Extinction rate of an epidemic with a latent stage

Each site of an infinite chain is empty (0) or holds a particle (exposed, E, or infectious, I). Strings of adjacent sites change as follows:
I → 0 at rate 1
E → I at rate 0.75
I0 → IE and 0I → EI at rate 0.25 each
Bound the gap α above the empty state: the supremum of the rates at which the mean particle number decays exponentially from every finite start.

Bounds are rounded outwards (lower ones down, upper ones up). Percentages come from the printed bounds.

Let [w] count the occurrences of a pattern w, with * for any site, and let a prime denote the expected rate of change. Empty sites can be eliminated, as in [E0] = [E] − [EE] − [EI]. Then
[E]′ = −0.75[E] + 0.5[I] − 0.25[EI] − 0.25[IE] − 0.5[II]
[I]′ = 0.75[E] − [I]
[EE]′ = −1.5[EE] + 0.25[E*I] − 0.25[EEI] − 0.25[EII] + 0.25[I*E] − 0.25[IEE] − 0.25[IIE]
[EI]′ = 0.25[I] + 0.75[EE] − 2[EI] − 0.25[II] + 0.25[I*I] − 0.25[IEI] − 0.25[III]
[IE]′ = 0.25[I] + 0.75[EE] − 2[IE] − 0.25[II] + 0.25[I*I] − 0.25[IEI] − 0.25[III]
[II]′ = 0.75[EI] + 0.75[IE] − 2[II]

Lower bounds. These equations need not close. It is enough to find a combination F, at least a multiple of the particle number, with F′ ≤ −γF in every finite configuration; then α ≥ γ.
- F = 3[E] + 2[I] has F′ = −0.75[E] − 0.5[I] − 0.75[EI] − 0.75[IE] − 1.5[II]. On the configurations E, I, EE, EI, IE, II, −F′/F is 0.25, 0.25, 0.25, 0.40, 0.40, 0.63. In general −F′ − 0.25F = 0.75[EI] + 0.75[IE] + 1.5[II] ≥ 0, so α ≥ 0.25.
- F = 100[E] + 56[I] − 32[EE] − 25[EI] − 25[IE] − 22[II] = 68[E] + 34[I] + 25[0E] + 22[0I] + 7[E0] + 4[EI] has F′ = −33[E] − 18.5[I] + 10.5[EE] + 8.5[EI] + 8.5[IE] + 6.5[II] − 8[E*I] + 8[EEI] + 8[EII] − 8[I*E] − 12.5[I*I] + 8[IEE] + 12.5[IEI] + 8[IIE] + 12.5[III]. On the configurations E, I, EE, EI, IE, II, −F′/F is 0.33, 0.33, 0.33, 0.33, 0.33, 0.34. In general −F′ − 0.32F = 0.58[I] + 0.5[0E] + 0.5[E0] + 0.74[EE] + 0.54[II] + 8[E0I] + 8[I0E] + 12.5[I0I] ≥ 0, so α ≥ 0.32.

Upper bounds. Ending the process once its particles span more than 2 sites only speeds the decay. The shapes E, I, EE, EI, IE, II then have the generator G = [[−0.75,0.75,0,0,0,0], [0,−1.5,0,0.25,0.25,0], [0,0,−1.5,0.75,0.75,0], [1,0,0,−2,0,0.75], [1,0,0,0,−2,0.75], [0,2,0,0,0,−2.5]]. The vector f = (60, 24, 72, 50, 50, 23) has −Gf = (27, 11, 33, 22.75, 22.75, 9.5) ≤ 0.459f, so α ≤ 0.459. Widths 1, 2, 3, 5, 7 with f optimized give 0.750, 0.452, 0.374, 0.3397, 0.33541 (the last in 2 s).

An F with F′ ≥ −γF likewise gives α ≤ γ. Linear programs over the patterns up to each length, verified in integers, give:
length | α ≥ | α ≤ | seconds
1 | 0.250 | 1.00 | 0.2
2 | 0.3303 | 0.404 | 0.2
3 | 0.3343 | 0.356 | 0.3
4 | 0.33474 | 0.3416 | 0.7
5 | 0.33479 | 0.3371 | 7

So 0.33479 ≤ α ≤ 0.33541, a width of 0.18% of the upper bound. Counts of single sites reach 75% of the upper bound.